The ground-state spin of Mn₆Ni₂ as a triply bridged double cubane

Sites 1, 8 are Ni²⁺ (s = 1); sites 2…7 are Mn²⁺ (s = 5/2). H = Σ J Sᵢ·Sⱼ over 15 bonds (model values, cm⁻¹):
J = 12 on 1–2, 1–3, 1–4, 5–8, 6–8, 7–8
J = 3 on 2–3, 2–4, 3–4, 5–6, 5–7, 6–7
J = 2 on 2–7, 3–6, 4–5
Without diagonalizing, which total spin from 0 to 17 has the least energy E(S)? M is the total Sᶻ.

Bounds are rounded outwards (lower ones down, upper ones up). Differences and the percentage come from the printed bounds.

Lieb–Mattis fails on the loop 1–2–3–1, with its 3 antiferromagnetic bonds. A best collinear state turns 2, 3, 5, 8 down and frustrates 1–4, 2–3, 5–8, 6–7, for an energy −330 + 2×97.5 = −135 and |M| = 0.

S(A) sums the spins on the sites A, and a ⊗ b → c gives the sizes of two spins and of their sum. In a coupled state Sᵢ acts as gᵢS(A) (projection theorem), with g = 1 at first. Joining A to B adds the energy K times the product S(A)·S(B), where K = Σ J gᵢgⱼ over the bonds between them:
  Align S(2,3) to 5: g = 1/2, inner bonds 3×6.25 = 18.75.
  Align S(6,7) to 5: g = 1/2, inner bonds 3×6.25 = 18.75.
  S(6,7) with S₈, 5 ⊗ 1 → 4: product (20 − 30 − 2)/2 = −6, K = 2×12×(1/2) = 12, energy −72; g scales by (30 − 6)/20 = 6/5 and −1/5.
  S₄ with S(6,7,8), 5/2 ⊗ 4 → 13/2: product (48.75 − 8.75 − 20)/2 = 10, K = 0, energy 0; g scales by (8.75 + 10)/48.75 = 5/13 and 8/13.
  S(4,6,7,8) with S₅, 13/2 ⊗ 5/2 → 4: product (20 − 48.75 − 8.75)/2 = −18.75, K = 2×(5/13) + 2×3×(24/65) + 12×(−8/65) = 98/65, energy −735/26; g scales by (48.75 − 18.75)/20 = 3/2 and −1/2.
  S(2,3) with S(4…8), 5 ⊗ 4 → 1: product (2 − 30 − 20)/2 = −24, K = 2×3×(1/2)×(15/26) + 2×2×(1/2)×(36/65) = 369/130, energy −4428/65; g scales by (30 − 24)/2 = 3 and −2.
  S₁ with S(2…8), 1 ⊗ 1 → 0: product (0 − 2 − 2)/2 = −2, K = 2×12×(3/2) + 12×(−15/13) = 288/13, energy −576/13.
So min E ≤ 2×18.75 − 72 − 735/26 − 4428/65 − 576/13 = −175.2, with S = 0. A matrix-product state certifies E(0) ≤ −183.62. Any sector with a lower bound above that is out.

Split H − 20.7M into solvable pieces, whose minima add up to a lower bound. M′ is a piece's own M:
  0.8 S₂·S₇ − 2.4M′ is least at 5/2 ⊗ 5/2 → 2: 0.8×(−5.75) − 2.4×2 = −9.4; likewise S₃·S₆ and S₄·S₅
  8.4 S₁·S(2,3,4) is least at 1 ⊗ 15/2 → 13/2: 8.4×(−8.5) = −71.4; likewise S₈·S(5,6,7)
  0.6 S₂·S(1,7) − 2.4M′ is least at 5/2 ⊗ 7/2 → 3: 0.6×(−6.25) − 2.4×3 = −10.95; likewise S₃·S(1,6), S₄·S(1,5), S₅·S(4,8), S₆·S(3,8) and S₇·S(2,8)
  1.5 S(1,2,3,4)² − 13.5M′ is least at spin 7/2: 1.5×15.75 − 13.5×(7/2) = −23.625; likewise S(5,6,7,8)²
Bonds in several pieces get their full J: 8.4 + 3 + 0.6 = 12 on 1–2; 0.8 + 2×0.6 = 2 on 2–7 (and bonds equivalent by symmetry). The pieces' fields total 13.5 + 3×2.4 = 20.7 on every site. Subtract the squares' s(s+1) terms, 84.75. The sum is −3×9.4 − 2×71.4 − 6×10.95 − 2×23.625 − 84.75 = −368.7, so at M = S, E(S) ≥ −368.7 + 20.7S. That reaches −183.62 at S ≈ 8.94, and excludes S ≥ 9.

A moment bound minimizes ⟨H⟩ requiring only ⟨O†O⟩ ≥ 0 for spin polynomials O of a given degree (at degree 3, scalars and vectors on connected sites), and that S² acts as S(S+1) in the moments used. Optimality adds two facts about a sector's lowest state: ⟨[H, Sᵢ·Sⱼ×Sₖ]⟩ = 0, and ⟨[O, [H, O]]⟩ ≥ 0 for O = Σ c Sᵢ·Sⱼ. Certified bounds on E(S) (costs are for S = 0), with a dash where one wasn't run:
S | multiplets | degree 1 (6 moments, <0.1 s) ≥ | degree 2 (59, <0.1 s) ≥ | + optimality (59, <0.1 s) ≥ | + degree 3 (300, 0.7 s) ≥ | trial ≤
0 | 901 | −227.26 | −187.69 | −186.66 | −184.12 | −183.62
1 | 2581 | −226.13 | −186.52 | −185.76 | −183.03 | −181.37
2 | 3925 | −223.87 | −184.05 | −183.44 | – | –
3 | 4789 | −220.48 | −180.30 | – | – | –
4 | 5119 | −215.96 | −175.28 | – | – | –
5 | 4951 | −210.31 | −169.00 | – | – | –
6 | 4396 | −203.54 | −161.41 | – | – | –
7 | 3610 | −195.63 | −152.26 | – | – | –
8 | 2749 | −186.60 | −141.32 | – | – | –
The spins not listed are already excluded.

Degree 1 removes none; degree 2 removes S = 3 to 8; optimality removes S = 2; degree 3 removes S = 1. E(0) is enclosed to 0.5 cm⁻¹ (0.27% of 183.62). So the ground state has S = 0, as the collinear state suggests. The lowest level of another spin lies between −183.44 + 183.62 = 0.18 and −181.37 + 184.12 = 2.75 cm⁻¹ higher.

Uncertified, symmetrized ⟨Sᵢ·Sⱼ⟩ at S = 0 in the last relaxation (trial state in brackets), for one bond of each symmetry class: −1.57 (−1.57) on 1–2, −1.32 (−1.29) on 2–3, −7.91 (−7.89) on 2–7.